The second gap of the optical superlattice −6 cos 4x + 10 cos 10x

An atom on the infinite line has H = −d²/dx² + V with V = −6 cos 4x + 10 cos 10x, of period π, in recoil units. Bound the gap between bands 2 and 3.

Bounds are rounded outwards (lower ones down, upper ones up). Percentages, and bounds on the gap for this V, come from the printed numbers.

V is even, so by Floquet theory gap n lies between the levels aₙ and bₙ that grow out of cos nx and sin nx. Here they are a₂ and b₂, of period π. Adding the amplitudes gives V ≥ v = −16.

a₂ is the second level among 1, cos 2x, cos 4x, …, where
V × 1 = −6 cos 4x + 10 cos 10x
V cos 2x = −3 cos 2x − 3 cos 6x + 5 cos 8x + 5 cos 12x
V cos 4x = −3 + 5 cos 6x − 3 cos 8x + 5 cos 14x
V cos 6x = −3 cos 2x + 5 cos 4x − 3 cos 10x + 5 cos 16x
V cos 8x = 5 cos 2x − 3 cos 4x − 3 cos 12x + 5 cos 18x
Twice the mean of f(H − E)g, for f and g up to cos 8x, is the matrix

  [−2E, 0, −6, 0, 0]
  [0, 1 − E, 0, −3, 5]
  [−6, 0, 16 − E, 5, −3]
  [0, −3, 5, 36 − E, 0]
  [0, 5, −3, 0, 64 − E]

At E = 0.35 its pivots in Gaussian elimination (exact in sign) are −0.700, 0.650, 67.1, 21.4 and −0.279. As two are negative, min–max gives a₂ < 0.35. On the omitted waves H − E ≥ q² + v − E, where q ≥ 10 is the wave number. So the Schur complement is at least the matrix minus Σ uuᵀ/(q² + v − E), with u each wave's column of couplings. For the lower bound take E = 0.13:

omitted | u | denominator
cos 10x | (10, 0, 0, −3, 0) | 100 − 16 − 0.13 = 83.87
cos 12x | (0, 5, 0, 0, −3) | 144 − 16 − 0.13 = 127.87
cos 14x | (0, 0, 5, 0, 0) | 196 − 16 − 0.13 = 179.87
cos 16x | (0, 0, 0, 5, 0) | 256 − 16 − 0.13 = 239.87
cos 18x | (0, 0, 0, 0, 5) | 324 − 16 − 0.13 = 307.87

The entries that change are
(1, 1): −0.26 − 100/83.87 ≈ −1.45232
(1, 4): 0 + 30/83.87 ≈ 0.35770
(2, 2): 0.87 − 25/127.87 ≈ 0.67449
(2, 5): 5 + 15/127.87 ≈ 5.11731
(3, 3): 15.87 − 25/179.87 ≈ 15.73101
(4, 4): 35.87 − 9/83.87 − 25/239.87 ≈ 35.65847
(5, 5): 63.87 − 9/127.87 − 25/307.87 ≈ 63.71841

The pivots become −1.45, 0.674, 40.5, 22.1 and 0.687. As only one is negative, a₂ ≥ 0.13.

b₂ is the lowest level among sin 2x, sin 4x, sin 6x, …, where
V sin 2x = 3 sin 2x − 3 sin 6x − 5 sin 8x + 5 sin 12x
V sin 4x = −5 sin 6x − 3 sin 8x + 5 sin 14x
V sin 6x = −3 sin 2x − 5 sin 4x − 3 sin 10x + 5 sin 16x
V sin 8x = −5 sin 2x − 3 sin 4x − 3 sin 12x + 5 sin 18x
V sin 10x = −3 sin 6x − 3 sin 14x + 5 sin 20x
Up to sin 10x the matrix is

  [7 − E, 0, −3, −5, 0]
  [0, 16 − E, −5, −3, 0]
  [−3, −5, 36 − E, 0, −3]
  [−5, −3, 0, 64 − E, 0]
  [0, 0, −3, 0, 100 − E]

At E = 6.2 its pivots are 0.800, 9.80, 16.0, −0.0765 and 282. As one is negative, b₂ < 6.2. For the lower bound take E = 6.01:

omitted | u | denominator
sin 12x | (5, 0, 0, −3, 0) | 144 − 16 − 6.01 = 121.99
sin 14x | (0, 5, 0, 0, −3) | 196 − 16 − 6.01 = 173.99
sin 16x | (0, 0, 5, 0, 0) | 256 − 16 − 6.01 = 233.99
sin 18x | (0, 0, 0, 5, 0) | 324 − 16 − 6.01 = 301.99
sin 20x | (0, 0, 0, 0, 5) | 400 − 16 − 6.01 = 377.99

The entries that change are
(1, 1): 0.99 − 25/121.99 ≈ 0.78507
(1, 4): −5 + 15/121.99 ≈ −4.87704
(2, 2): 9.99 − 25/173.99 ≈ 9.84631
(2, 5): 0 + 15/173.99 ≈ 0.08621
(3, 3): 29.99 − 25/233.99 ≈ 29.88316
(4, 4): 57.99 − 9/121.99 − 25/301.99 ≈ 57.83344
(5, 5): 93.99 − 9/173.99 − 25/377.99 ≈ 93.87213

The pivots become 0.785, 9.85, 15.9, 1.03 and 79.8. As none is negative, b₂ ≥ 6.01.

So 5.66 ≤ b₂ − a₂ ≤ 6.07. With other numbers of waves in each sector:

waves | a₂ | b₂ | uncertainty/gap | time
2 | [−0.2, 1.1] | [5.3, 7.1] | 53% | 2 ms
3 | [−0.2, 1.1] | [5.82, 6.67] | 37% | 2 ms
4 | [0.02, 0.75] | [6.01, 6.20] | 16% | 2 ms
5 | [0.13, 0.35] | [6.01, 6.20] | 7.0% | 3 ms
6 | [0.13, 0.35] | [6.0369, 6.0405] | 3.8% | 3 ms
7 | [0.1577, 0.1595] | [6.0369, 6.0397] | 0.078% | 2 ms
8 | [0.1577, 0.1595] | [6.03709, 6.03782] | 0.043% | 2 ms
9 | [0.15777, 0.15837] | [6.037133, 6.037196] | 0.011% | 2 ms
10 | [0.157797, 0.157871] | [6.037134, 6.037194] | 0.0023% | 2 ms
11 | [0.157797, 0.157870] | [6.03713598, 6.03713658] | 0.0013% | 3 ms
12 | [0.15779966, 0.15779993] | [6.03713598, 6.03713638] | 1.1×10⁻⁵% | 3 ms

The gap therefore lies in [5.87933605, 5.87933672].

Perturbatively, a₂ − b₂ is about twice the amplitude for scattering from wave number −2 to 2. Keeping only forward steps:
−2 → 2: −3
Twice that is about −6.00, which is 1.02 times the true value.

Changing one amplitude:

amplitude of cos 10x | a₂ − b₂
−10 | [−5.88, −5.87]
0 | [−5.95, −5.94]
5 | [−5.94, −5.93]
10 | [−5.88, −5.87]
20 | [−5.67, −5.66]
30 | [−5.30, −5.29]